Frustrated array of π junctions at offset charge 1/2 on the anisotropic triangular lattice: moment bootstrap

On the infinite anisotropic triangular lattice (parallel chains, joined by zigzag bonds), each site has a phase θ and an integer charge n = −i∂/∂θ. A site has 2 chain bonds and 4 zigzag bonds. With ν = n − 1/2 and θ_ij = θ_i − θ_j,
H = ½ Σ ν_i² + ¼ Σ_chain cos θ_ij + (1/8) Σ_zigzag cos θ_ij.
Bound the ground-state energy per site, e.

Bounds and proved ranges are rounded outwards (lower ends down, upper ends up). Gaps come from the rounded bounds.

A first lower bound is an uncertainty relation. Let C + iS = −¼ Σ_chain exp i(θ − θ_j) − (1/8) Σ_zigzag exp i(θ − θ_j) around a site, so that C² + S² ≤ 1. For A = ν − i(0.6)S, A†A ≥ 0 reads ν² ≥ 0.6C − 0.36S². A site's energy is at least ½ν² − ½C ≥ 0.18C² − 0.2C − 0.18, so e ≥ −53/225. Using instead ν² ≥ 1/4 and C ≤ 1 gives −3/8.

Trial states give the upper bounds 0.0457 from a mean-field product with ⟨n⟩ = 0.50 and |⟨exp iθ⟩| = 0.62; 0.0331 from a product of clusters of 4 sites.

The bootstrap works with the moments of a large periodic lattice's ground state, which stays a ground state when averaged over the space group, complex conjugation, the global phase and (θ, ν) → (−θ, −ν). Let 1 be a neighbour of site 0 across a chain bond and 2 be a neighbour across a zigzag bond, with a prime for another such neighbour, and average over the choices. Products are Weyl-ordered. Then
e = ½⟨ν²⟩ + ¼⟨cos(θ₀ − θ₁)⟩ + ¼⟨cos(θ₀ − θ₂)⟩.
Minimizing this under constraints that the ground state obeys gives a lower bound. For any operators O, the matrix ⟨O†O′⟩ is positive (positivity), and ⟨[H, O]⟩ = 0 (stationarity). As no O can lower the energy, the matrix G(O, O′) = ½⟨O†[H, O′] + O′†[H, O]⟩ is positive too (stability). For example,
⟨[H, ν₀ exp i(θ₀ − θ₁)]⟩ = 1/8 + (1/8)⟨cos(θ₁ − θ₁′)⟩ + ¼⟨cos(θ₁ − θ₂)⟩ − ⟨ν₀ν₁ cos(θ₀ − θ₁)⟩ + ⟨ν₀² cos(θ₀ − θ₁)⟩ − (1/8)⟨cos(2θ₀ − 2θ₁)⟩ − (1/8)⟨cos(2θ₀ − θ₁ − θ₁′)⟩ − ¼⟨cos(2θ₀ − θ₁ − θ₂)⟩ = 0
⟨[H, ν₀ exp i(θ₀ − θ₂)]⟩ = 1/16 + ¼⟨cos(θ₁ − θ₂)⟩ + (3/16)⟨cos(θ₂ − θ₂′)⟩ − ⟨ν₀ν₂ cos(θ₀ − θ₂)⟩ + ⟨ν₀² cos(θ₀ − θ₂)⟩ − (1/16)⟨cos(2θ₀ − 2θ₂)⟩ − ¼⟨cos(2θ₀ − θ₁ − θ₂)⟩ − (3/16)⟨cos(2θ₀ − θ₂ − θ₂′)⟩ = 0
G(ν, ν) = −¼⟨cos(θ₀ − θ₁)⟩ − ¼⟨cos(θ₀ − θ₂)⟩
G(exp(iθ), exp(iθ)) = 1/2
G(ν exp(iθ), ν exp(iθ)) = 1/8 + (3/2)⟨ν²⟩ − ¼⟨cos(θ₀ − θ₁)⟩ − ¼⟨cos(θ₀ − θ₂)⟩
G(exp(iθ), ν exp(iθ)) = 1/4 + ⟨ν²⟩

The first rung is positivity for the operators 1, ν₀, and ν_j and exp ±iθ_0j for the 6 neighbours j of site 0. Later rungs add stationarity and stability, which grow with the moments in use, and these groups of operators (not counting any that the first rung has):
phases (19 operators): exp iθ within two steps
two-step (54 operators): exp iθ_ik for two-step paths ijk that contain site 0
doubles (12 operators): exp 2iθ_ij on bonds at site 0
kicks (38 operators): exp iθ_i times 1, ν_i, ν_j or exp iθ_ij on the same bonds
currents (24 operators): ν_i exp ±iθ_ij there
integers: ⟨O†N(N − 1)O′⟩ is positive for phase factors O, as N = n₀ or n₀ + n_j is a whole number
Each dual certificate is checked in interval arithmetic. Its residual is controlled by a priori bounds from ⟨ν²⟩ ≤ 1.3, which holds because e is at most the energy of n = 0.

Each row keeps the earlier constraints. Where there was a choice, the first column shows the gap that each candidate would leave, and the best was taken. Gaps to 0.0331 are relative to the best trial state's gain over the state n = 0, which is 1/8 − 0.0331 = 0.0919.
gap if added | added | moments | largest matrix | e ≥ | gap | seconds (other candidates excluded)
– | first rung | 21 | 20 | −0.1013 | 146% | 0.02
phases 146%, two-step 120%, doubles 142%, kicks 104%, currents 105%, integers 114%, stationarity 146%, stability 146% | kicks | 72 | 38 | −0.0628 | 104% | 0.04
phases 101%, two-step 104%, doubles 104%, currents 104%, integers 69%, stationarity 103%, stability 104% | integers | 181 | 38 | −0.0300 | 69% | 0.1
phases 59%, two-step 66%, doubles 69%, currents 62%, stationarity 66%, stability 68% | phases | 215 | 50 | −0.0210 | 59% | 0.1
two-step 58%, doubles 59%, currents 52%, stationarity 55%, stability 59% | currents | 221 | 50 | −0.0143 | 52% | 0.2
two-step 48%, doubles 52%, stationarity 50%, stability 51% | two-step | 978 | 98 | −0.0108 | 48% | 1
doubles 47%, stationarity 47%, stability 47% | stationarity | 978 | 98 | −0.0102 | 47% | 1
doubles 47%, stability 45% | stability | 1456 | 98 | −0.0087 | 45% | 7
– | doubles | 1579 | 110 | −0.0081 | 45% | 9
The last rung has 99 stationarity equations. Its gap is 90% without integers, 53% without currents, 50% without two-step, 47% without stability, 47% without stationarity and still 45% without any one of doubles, kicks or phases.

Some optimal moments of the first and last rungs follow. They are uncertified, and quantities at an optimum use their unrounded values. Extremizing a moment on the last rung, with the energy held below the best trial state's, proves a range for it. A dash marks a first-rung moment that isn't in e, or a range that wasn't calculated.
moment | first rung | last rung | proved range
⟨ν²⟩ | 0.10 | 0.28 | 0.25 to 0.40
⟨cos(θ₀ − θ₁)⟩ | −0.39 | −0.44 | −0.57 to −0.07
⟨cos(θ₀ − θ₂)⟩ | −0.22 | −0.14 | −0.33 to 0.07
⟨ν₀ν₁⟩ | – | −0.092 | –
⟨cos(2θ₀ − 2θ₁)⟩ | – | 0.019 | –
At the last optimum, G(exp(iθ), ν exp(iθ))² ≤ G(exp(iθ), exp(iθ)) G(ν exp(iθ), ν exp(iθ)) reads 0.527² ≤ 0.500 × 0.687. In all, −0.0081 ≤ e ≤ 0.0331.

With kicks, integers, phases, currents and two-step added, at other Josephson couplings:
factor | e ≥ | trial state's e | ⟨ν²⟩
1/4 | 0.094 | 0.106 | 0.249 to 0.288
1/2 | 0.061 | 0.084 | 0.249 to 0.338
2 | −0.174 | −0.088 | 0.24 to 0.69
4 | −0.55 | −0.39 | 0.25 to 1.10